Sum-rule bounds on the frontier π polarizability of quinoxaline

Quinoxaline, C₈H₆N₂, has the SMILES c1ccc2nccnc2c1, whose order numbers its heavy atoms. It is held planar, with these (y, z) in Å and their images under y → −y: C1 (−0.71, −2.23), C3 (1.41, −1.04), C4 (0.72, 0.20), N5 (1.42, 1.37), C6 (0.71, 2.47). Hydrogens lie on the outer bisectors, with C–H = 1.09 Å. Ĥ is the Coulomb Hamiltonian of 8 of its 10 valence π electrons (60 electrons in all are frozen) in 9 orbitals: π₂² π₃² π₄² π₅² of Hartree–Fock (RHF) in 6-31G, and the 5 virtual π combinations closest to the STO-3G space. Its rounded integrals define a finite-basis problem, not the continuum one. Energies are in Eh, with totals counted from E(RHF) = −415.158 Eh. The Fock levels are π₂ −0.479 (20% each on C1 and C2), π₃ −0.459 (28% each on N5 and N8), π₄ −0.341 (19% each on C4 and C9), π₅ −0.325 (28% each on C10 and C3), π₆ 0.125 (22% each on N5 and N8), π₇ 0.180 (21% each on C4 and C9), π₈ 0.254 (23% each on C10 and C3), π₉ 0.343 (19% each on C6 and C7) and π₁₀ 0.470 (18% each on C4 and C9). Percentages are uncertified weights of orbitals on atoms and, below, of vectors in excitations i → a of the RHF determinant (only the largest are listed).

ψ is the lowest of 2676 ¹A₁ states (in C₂v). An excited state n, at ω above it, has strength s = |⟨n|Z|ψ⟩|², where Z sums the electrons' coordinates. Bound α_zz = 2Σs/ω, and likewise α_yy, in atomic units, from the sums m_k = Σsωᵏ, which are expectation values in ψ, and a sharp floor under ω. Bounds are rounded outwards. Widths are taken from the printed bounds; other table entries, intermediate steps and diagnostics use unrounded values.

Z takes ψ into 2675 excited ¹A₁ states, as 44% π₄ → π₆ and 35% π₅ → π₇. The lowest (43% π₄ → π₆) has ω ≥ Δ = 0.220. Both ψ and Δ come from an untimed diagonalization, and are then verified. The sums are m₀ = 10.2315, m₁ = 3.98893, m₂ = 1.68711 and m₃ = 0.830943. Putting every ω at Δ gives Unsöld's α_zz ≤ 2m₀/Δ = 20.463/0.220 ≈ 93.1. The mean is a₁ = m₁/m₀ = 0.38987, so by convexity α_zz ≥ 20.463/0.38987 ≈ 52.4. With the variance b₁² = m₂/m₀ − a₁² ≈ 0.01290, the worst case is a 2×2 matrix with elements a₁, b₁ and a* that has one level at Δ. That needs a* = 0.220 + 0.01290/(0.38987 − 0.220) ≈ 0.2959, so α_zz ≤ 20.463/(0.38987 − 0.01290/0.2959) ≈ 59.1. From m₃ the true element is a₂ ≈ 0.9227, and 20.463/(0.38987 − 0.01290/0.9227) ≈ 54.43 is a lower bound again. In general the sums through m_2k fix k Lanczos steps, and α_zz = 2m₀/(a₁ − b₁²/(a₂ − b₂²/…)). As the derivatives of 1/ω alternate in sign, this is too low when cut off after a_k (Gauss), and too high when closed by the a* that puts a pole at Δ (Radau):
k | a_k | b_k | a* | α_zz ≥ | ≤ | width/middle
1 | 0.3899 | 0.1136 | 0.2959 | 52.4 | 59.1 | 12%
2 | 0.9227 | 0.3359 | 0.4001 | 54.43 | 55.35 | 1.7%
3 | 0.9544 | 0.5247 | 0.7166 | 54.73 | 55.00 | 0.49%
4 | 1.391 | 0.6413 | 0.8302 | 54.831 | 54.915 | 0.15%
5 | 1.564 | 0.7558 | 0.9986 | 54.862 | 54.893 | 0.056%
6 | 1.873 | 0.8631 | 1.072 | 54.873 | 54.885 | 0.022%

The 6 steps take 36 ms. At k = 2, Gauss puts the rounded strengths 9.82 at 0.367 and 0.41 at 0.946, and Radau 0.93 at 0.220, 9.10 at 0.391 and 0.21 at 1.102. The uncertified spectrum's main lines are 1.20 at 0.297 (28% π₄ → π₈), 0.453 at 0.333 (29% π₂ → π₆) and 7.04 at 0.375 (33% π₅ → π₇). Radau's pole at Δ gives 15% of its bound, but the real level only 1.9% of α_zz. The upper side has 51% of the unrounded slack. The oscillator strengths sum to 2m₁ = 7.98, against 8 active electrons.

Y takes ψ into 2616 excited ¹B₂ states, as 30% π₄ → π₇, 21% π₅ → π₆ and 19% π₃ → π₈. The lowest (70% π₅ → π₆) has ω ≥ Δ = 0.281. Here m₀ = 6.851, so α_yy ≤ 13.70/0.281 ≈ 48.8, and then:
k | a_k | b_k | a* | α_yy ≥ | ≤ | width/middle
1 | 0.4508 | 0.1205 | 0.3665 | 30.3 | 33.4 | 9.7%
2 | 0.8167 | 0.3345 | 0.5296 | 31.64 | 32.11 | 1.5%
3 | 0.8834 | 0.4187 | 0.7764 | 31.88 | 31.99 | 0.34%
4 | 1.421 | 0.5381 | 0.7301 | 31.932 | 31.957 | 0.078%

By each table's last row, the difference α_zz − α_yy lies in [22.916, 22.953], and its sign is settled at k = 1. At a frequency ν < 0.220, 2/ω becomes 1/(ω − ν) + 1/(ω + ν). At k = 6, the ν² coefficient of α_zz lies in [427.5, 430.4], and α_zz(ν) in:
ν | k = 1 | k = 2 | k = 6
0.066 | [54.0, 62.6] | [56.2, 57.6] | [56.807, 56.835]
0.13 | [59.0, 77.1] | [62.1, 65.7] | [63.32, 63.50]
0.2 | [71.2, 202.8] | [77.1, 112.1] | [81.3, 86.7]